A ground-state bootstrap for a spin-½ chain with XYY, ZX and X terms

Each site n ∈ ℤ has a spin ½, with Pauli matrices Xₙ, Yₙ, Zₙ, and

H = Σₙ [−XₙYₙ₊₁Yₙ₊₂ + ZₙXₙ₊₁ − 0.25 Xₙ].

Without a trial state, bound ⟨ZₙXₙ₊₁⟩ and the energy per site, e, in every translation-invariant ground state.

Bounds are rounded outwards (lower ones down, upper ones up). Widths and percentages come from the printed bounds.

A ground state is stationary and no local operator A can lower its energy, so ⟨[H, A]⟩ = 0 and ⟨A†[H, A]⟩ ≥ 0. Here

[H, Xₙ] = 2i(YₙXₙ₊₁ + Xₙ₋₂Yₙ₋₁Zₙ + Xₙ₋₁ZₙYₙ₊₁),
[H, Yₙ] = 2i(−0.25Zₙ + Zₙ₋₁Zₙ − XₙXₙ₊₁ − ZₙYₙ₊₁Yₙ₊₂),
[H, Zₙ] = 2i(0.25Yₙ − Zₙ₋₁Yₙ − Xₙ₋₂Yₙ₋₁Xₙ − Xₙ₋₁XₙYₙ₊₁ + YₙYₙ₊₁Yₙ₊₂).

A semidefinite program over locally translation-invariant density matrices on four spins gives only ⟨ZₙXₙ₊₁⟩ ≥ −0.708. Each line adds one equation, or the real part of one inequality, rescaled and with its strings translated to the origin. It was picked for its gain and brevity, from up to 12 violated ones tried at that step. Its value at the previous optimum and the program's new bound follow. Any last steps that gained almost nothing are left out.
- A = Y₁X₂: ⟨4X₁ + Z₁X₂ − 4X₁Z₃ − 4Y₁Y₂X₃ − 4Z₁Z₂X₃⟩ = 0 (was −0.71), and now ⟨ZₙXₙ₊₁⟩ ≥ −0.704.

Starting afresh from ⟨ZₙXₙ₊₁⟩ ≤ 0.708:
- A = X₁ − 2iY₁X₂: ⟨X₁ − 13Z₁X₂ + 4X₁X₂Z₃ + 6X₁Y₂Y₃⟩ ≥ 4 (was −9.19), and now ⟨ZₙXₙ₊₁⟩ ≤ 0.099.
- A = Y₁ + iX₁X₂: ⟨X₁ − 16Z₁X₂ + 12X₁Y₂Y₃ − 8Y₁Z₂Y₃⟩ ≥ 8 (was 4.24), and now ⟨ZₙXₙ₊₁⟩ ≤ 0.042.

Starting afresh from e ≤ 1.342:
- A = X₁ − iY₁X₂: ⟨X₁ − 16Z₁X₂ + 8X₁X₂Z₃ + 12X₁Y₂Y₃⟩ ≥ 8 (was −23.93), and now e ≤ 0.014.
- A = 2X₁Y₂ + 2iX₁Z₂ + Y₁Z₂: ⟨5X₁ − 2Z₁ − 16Y₁Y₂ − 8Z₁X₂ − 8X₁X₂Z₃ + 52X₁Y₂Y₃ − 8Z₁Y₃Y₄ − 16X₁Y₂Y₃X₄ + 8Z₁X₂Y₃Y₄⟩ ≥ 4 (was −40.19), and now e ≤ −0.109.
- A = 2Y₂ + iZ₂ − 2iZ₁Z₂: ⟨29X₁ + 24Z₁ − 16Y₁Y₂ − 72Z₁X₂ + 60X₁Y₂Y₃ + 32Z₁Y₃Y₄ − 16Z₁X₂Y₃Y₄⟩ ≥ 36 (was −7.67), and now e ≤ −0.198.

The state may be averaged over complex conjugation and over the Pauli strings that commute with H, which settles many equations. With the remaining ones that fit the window (for single strings A within it), and the inequalities of all A on k adjacent spins, the bounds are as follows. Widths are those of e, relative to the estimate |e| ≈ 1.15743 from the trial state below.

spins | k | equations | ⟨ZₙXₙ₊₁⟩ | e | width / |e| | time
3 | 1 | 2 | −0.705 to 0.492 | −1.712 to 0.001 | 148% | 0.05 s
4 | 2 | 8 | −0.702 to −0.014 | −1.334 to −0.444 | 77% | 0.08 s
5 | 3 | 32 | −0.647 to −0.382 | −1.1810 to −0.803 | 33% | 0.8 s
6 | 3 | 129 | −0.628 to −0.411 | −1.174 to −0.816 | 31% | 22 s

A matrix-product state of bond dimension 32 has ⟨ZₙXₙ₊₁⟩ = −0.5825 and proves e ≤ −1.15743. On five spins:

conditions | ⟨ZₙXₙ₊₁⟩
equations only | −0.653 to 0.653
equations, k = 1 | −0.653 to 0.282
equations, k = 2 | −0.653 to −0.131
equations, k = 3 | −0.647 to −0.382
e ≤ −1.15743 only | −0.658 to −0.546
equations, k = 3, e ≤ −1.15743 | −0.628 to −0.560

The interval from commutators, of width 0.265, is 2.4 times wider than the one from the trial energy, of width 0.112. On five spins positivity alone gives e ≥ −1.1964, and commutators raise that to −1.1810, closing about 40% of its gap to −1.15743. Without a trial state, the best bounds are −0.628 ≤ ⟨ZₙXₙ₊₁⟩ ≤ −0.411 and −1.174 ≤ e ≤ −0.816. They come from the first table's row for six spins. The programs' certificates are not printed.